Replacing the long-range repulsion in an acyclic C₁₁H₁₃ radical by a short-range lower bound

The molecule is C₁₁H₁₃, with the SMILES [CH2]C(=C)C=CC(=C)C=CC=C. Its 11 carbons, numbered in that order, have one π orbital each, and the 10 bonds are 1–2–3, 4–5–6–7, 8–9–10–11, 2–4 and 6–8. The Hamiltonian is H = −t Σ hᵢⱼ + U Σ nᵢ↑nᵢ↓ + Σ Vᵢⱼ(nᵢ − 1)(nⱼ − 1), where hᵢⱼ = Σσ (c†ᵢσ cⱼσ + h.c.) hops along a bond. Here t = 2.4 eV and U = 11.13 eV. The geometry is idealized as flat, with bonds of 1.4 Å and 120° angles; 1–2–4–5, 2–4–5–6, 4–5–6–8, 5–6–8–9, 6–8–9–10 and 8–9–10–11 are trans. The last sum has each pair of atoms once. At r Å apart, Vᵢⱼ is the Mataga–Nishimoto form U/(1 + Ur/14.4) rounded to 0.01 eV, which at the shortest distances gives 5.35 eV at 1.40 Å, 3.87 eV at 2.425 Å and 3.52 eV at 2.80 Å.

E₀ is the lowest energy of this finite Pariser–Parr–Pople model with 11 π electrons. How much of the repulsion can a short-range model keep, while staying below it as an operator?

Bounds are rounded outwards (lower ones down, upper ones up), and the uniform repulsion W is rounded down. Errors come from the printed numbers.

Up to one-body terms the repulsion is ½Σᵢⱼ Vᵢⱼnᵢnⱼ, with Vᵢᵢ = U. Some of its rows are:
atom 1: 11.13, 5.35, 3.87, 3.87, 2.88, 2.34, 2.27, 1.95, 1.68, 1.47, 1.31
atom 2: 5.35, 11.13, 5.35, 5.35, 3.87, 2.88, 2.62, 2.34, 1.95, 1.68, 1.47
atom 3: 3.87, 5.35, 11.13, 3.87, 3.52, 2.62, 2.27, 2.27, 1.87, 1.65, 1.43
atom 4: 3.87, 5.35, 3.87, 11.13, 5.35, 3.87, 3.52, 2.88, 2.34, 1.95, 1.68
atom 5: 2.88, 3.87, 3.52, 5.35, 11.13, 5.35, 3.87, 3.87, 2.88, 2.34, 1.95
atom 6: 2.34, 2.88, 2.62, 3.87, 5.35, 11.13, 5.35, 5.35, 3.87, 2.88, 2.34

Put xᵢ = nᵢ − 1, so that Σxᵢ = 0; all eigenvalues below are on such neutral vectors. If V − W is positive semidefinite on them, dropping ½x·(V − W)x can only lower the energy. This is Onsager's argument, and it leaves the repulsion W and a one-body potential. The simpler model's ground state, tried in the full H, also gives an upper bound. A uniform on-site W can be as large as V's least eigenvalue, 4.662 eV, whose charge pattern is (0.11, −0.37, 0.18, 0.37, −0.42, 0.55, −0.26, −0.30, 0.19, −0.07, 0.02). With W = 4.66 eV, the dropped term's mean in H's numerical ground state is spread over V's eigenvectors as follows.

eigenvalue v | ⟨x²⟩ along it | ½(v − 4.66)⟨x²⟩
4.662 | 0.5377 | 0.001
4.887 | 0.4954 | 0.056
5.146 | 0.4541 | 0.110
5.632 | 0.4236 | 0.206
6.335 | 0.3821 | 0.320
7.133 | 0.1945 | 0.240
7.638 | 0.1977 | 0.294
8.069 | 0.1374 | 0.234
12.216 | 0.0751 | 0.284
17.837 | 0.0253 | 0.167

A small semidefinite program then chooses, for each of three ranges, a W that is positive semidefinite on neutral vectors and makes that mean nearly least, and V − W ⪰ 0 is checked exactly after rounding. The table has each entry where some W isn't 0.

atom or pair | V | W on-site | W up to one bond | W up to two bonds
1 | 11.13 | 7.27 | 6.37 | 9.15
2 | 11.13 | 3.67 | 6.47 | 8.13
3 | 11.13 | 6.55 | 7.44 | 8.15
4 | 11.13 | 4.86 | 5.97 | 6.51
5 | 11.13 | 5.06 | 5.52 | 6.31
6 | 11.13 | 3.31 | 6.35 | 6.60
7 | 11.13 | 6.04 | 7.26 | 7.00
8 | 11.13 | 5.46 | 5.49 | 6.65
9 | 11.13 | 4.64 | 5.53 | 6.73
10 | 11.13 | 4.29 | 6.94 | 8.28
11 | 11.13 | 6.73 | 7.64 | 9.03
1–2 | 5.35 | 0 | 0.94 | 3.00
2–3 | 5.35 | 0 | 1.26 | 2.44
2–4 | 5.35 | 0 | 0.88 | 1.71
4–5 | 5.35 | 0 | 0.47 | 0.71
5–6 | 5.35 | 0 | 0.77 | 1.15
6–7 | 5.35 | 0 | 1.16 | 1.18
6–8 | 5.35 | 0 | 0.75 | 1.25
8–9 | 5.35 | 0 | 0.30 | 0.98
9–10 | 5.35 | 0 | 0.71 | 1.91
10–11 | 5.35 | 0 | 1.73 | 2.98
1–3 | 3.87 | 0 | 0 | 1.68
1–4 | 3.87 | 0 | 0 | 0.96
2–5 | 3.87 | 0 | 0 | 0.21
3–4 | 3.87 | 0 | 0 | 0.40
4–6 | 3.87 | 0 | 0 | 0.06
5–7 | 3.87 | 0 | 0 | 0.08
5–8 | 3.87 | 0 | 0 | 0.47
6–9 | 3.87 | 0 | 0 | 0.08
7–8 | 3.87 | 0 | 0 | 0.10
8–10 | 3.87 | 0 | 0 | 0.45
9–11 | 3.87 | 0 | 0 | 0.96

Each interacting model's energy is certified by Barta's inequality in Lieb's cone of spin-reflection-positive states, in about 0.8 s. The best determinant found gives −16.041 eV, which is 2.098 eV above the last row's upper bound. Errors are measured from that bound, as shares of this correlation energy.

W | largest eigenvalue of V − W | dropped term's mean in H's state | Σ⟨nᵢ↑nᵢ↓⟩ in the simpler model | E₀ ≥ | E₀ ≤ | lower bound's error
none (Hartree) | 17.84 | 8.723 | 2.62 | −30.384 | −14.239 | 584%
uniform on-site | 13.18 | 1.912 | 1.72 | −20.308 | −17.831 | 103%
on-site | 12.66 | 1.373 | 1.62 | −19.682 | −17.933 | 74%
up to one bond | 9.78 | 0.629 | 1.54 | −18.814 | −18.088 | 32%
up to two bonds | 5.84 | 0.283 | 1.49 | −18.435 | −18.126 | 14%
all of V | 0.00 | 0.000 | 1.46 | −18.140 | −18.139 | –

Cutting V off in the fluctuations x, while keeping the one-body potential, isn't safe. Taking U alone or U and the bonds' Vᵢⱼ as W leaves least eigenvalues of −6.47 and −7.74 eV in V − W, and gives energies of about −12.388 and −18.134 eV, both above E₀.